When do the charges 5 and −6 bind the state (0,1,1)?

An electron in ℝ³ has H = −½Δ − 5/r_A + 6/r_B in atomic units, with A and B fixed R apart. In ξ = (r_A+r_B)/R and η = (r_B−r_A)/R, that state has axial angular momentum m = 1, no node in ξ and one node in η. We enclose the critical distance R* beyond which its energy E is negative.

Bounds are rounded outwards (lower ones down, upper ones up). Gaps and percentages come from the printed bounds, and the last table's shares are rounded down.

Far apart it is A's n = 3 parabolic state with n₁ = 0 and n₂ = 1, and E ≈ −25/18 + 6/R + 27/(5R²), whose first two terms cancel at R = 4.32. By scaling, a level once bound stays so as R grows. At zero energy, 2r_Ar_B·H splits into X = −∂(ξ²−1)∂ + 1/(ξ²−1) + Rξ and Y = −∂(1−η²)∂ + 1/(1−η²) − 11Rη. The state is bound exactly when X's lowest eigenvalue α and Y's second β have α + β < 0.
Put κ² = 2R and x = κ(ξ−1). Expand in Laguerre functions, f = √x e^(−x/2) Σ cₖLₖ⁽¹⁾(x), whose squared norms go as the binomials C(k+1,1). X is the diagonal κ(2k+2) + κ²/2 + ¼, plus D†D with D = x d/dx + ½, minus 0.5κ/(x+2κ). D†D is a sum of squares, Σ ¼C(k+1,1)[k·cₖ₋₁ − (k+2)cₖ₊₁]². The last term is −1/4 plus more squares, since f²x/(x+2κ) is the minimum of (f−d)² + xd²/(2κ) over a second series d with coefficients dₖ. On series Σ (2l+1)uₗPₗ⁽¹⁾(η) of associated Legendre functions, Y has the form Σ C(l+1,2)[(2l+1)(l²+l−11R)uₗ² + 11R(l+2)(uₗ−uₗ₊₁)²]. Dropping squares lowers every eigenvalue, setting coefficients to zero raises it, and the negative pivots of Gaussian elimination count a form's negative eigenvalues. Forms are shown rounded, but their pivots come from the exact ones.

Take κ = 2.9, so R = 4.205, and drop the squares that reach k ≥ 3 or l ≥ 10. X − 10 leaves a tail ≥ 17.4 and
0.005c₀² + 11.61c₁² + 34.82c₂² + 0.25(2c₁)² + 0.5(c₀ − 3c₂)² + 0.25(c₀ − d₀)² + 0.5(c₁ − d₁)² + 0.75(c₂ − d₂)² + 0.08621(d₀ − d₁)² + 0.2586(d₁ − d₂)²,
with the pivots 0.336 (d₀), 0.569 (c₀), 0.816 (d₁), 12.8 (c₁), 0.925 (d₂), 35.4 (c₂), so α ≥ 10. Y + 10 leaves a tail ≥ 73.7 and this matrix:
l | diagonal | to l+1 | pivot
1 | 36 | −138.8 | 36.0
2 | 240 | −555.1 | −295
3 | 924 | −1388 | 1969
4 | 2700 | −2775 | 1722
5 | 6600 | −4857 | 2127
6 | 14196 | −7771 | 3106
7 | 27720 | −11656 | 8279
8 | 50184 | −16652 | 33773
9 | 62604 | – | 54394
With one negative pivot, β ≥ −10, so R* ≥ 4.205.

Take κ = 3, so R = 4.5, and zero the coefficients with k ≥ 3 or l ≥ 10. X − 11.5 leaves the form
−c₀² + 10c₁² + 33c₂² + 0.25(2c₁)² + 0.5(c₀ − 3c₂)² + 0.75(2c₁)² + (3c₂)² + 0.25(c₀ − d₀)² + 0.5(c₁ − d₁)² + 0.75(c₂ − d₂)² + 0.08333(d₀ − d₁)² + 0.25(d₁ − d₂)² + 0.5d₂²,
with the pivots 0.333 (d₀), −0.438 (c₀), 0.821 (d₁), 14.2 (c₁), 1.42 (d₂), 52.0 (c₂), so α < 11.5. Y + 11.5 leaves this matrix:
l | diagonal | to l+1 | pivot
1 | 40.5 | −148.5 | 40.5
2 | 262.5 | −594 | −282
3 | 987 | −1485 | 2238
4 | 2835 | −2970 | 1850
5 | 6848 | −5198 | 2079
6 | 14606 | −8316 | 1610
7 | 28350 | −12474 | −14599
8 | 51102 | −17820 | 61760
9 | 86783 | – | 81641
With 2 negative pivots, β < −11.5, so R* < 4.5.

With R tuned, longer cuts close in on R*:
Laguerre terms | Legendre terms | R* ≥ | R* < | gap/R* | time
2 | 3 | 2.44 | none | – | 10 ms
2 | 5 | 3.35 | 5.02 | 38% | 10 ms
2 | 7 | 4.18 | 4.37 | 4.4% | 10 ms
3 | 9 | 4.3422 | 4.3453 | 0.071% | 20 ms
4 | 9 | 4.3424 | 4.3453 | 0.067% | 20 ms
6 | 9 | 4.34441 | 4.34493 | 0.012% | 20 ms
6 | 11 | 4.344794 | 4.344871 | 0.0018% | 20 ms
9 | 11 | 4.34485828 | 4.34485901 | 1.7×10⁻⁵% | 40 ms
The estimate 4.32 was 0.57% too small.

Past 4.34, separation at E < 0 encloses the energy:
R | E | share of −25/18, at least | large-R series
4.8 | [−0.0913, −0.0912] | 6.5% | 0.0955
5.6 | [−0.247, −0.246] | 17% | −0.145
7 | [−0.464, −0.463] | 33% | −0.422
8.7 | [−0.646, −0.645] | 46% | −0.628
13 | [−0.900, −0.899] | 64% | −0.895
22 | [−1.11, −1.10] | 79% | −1.11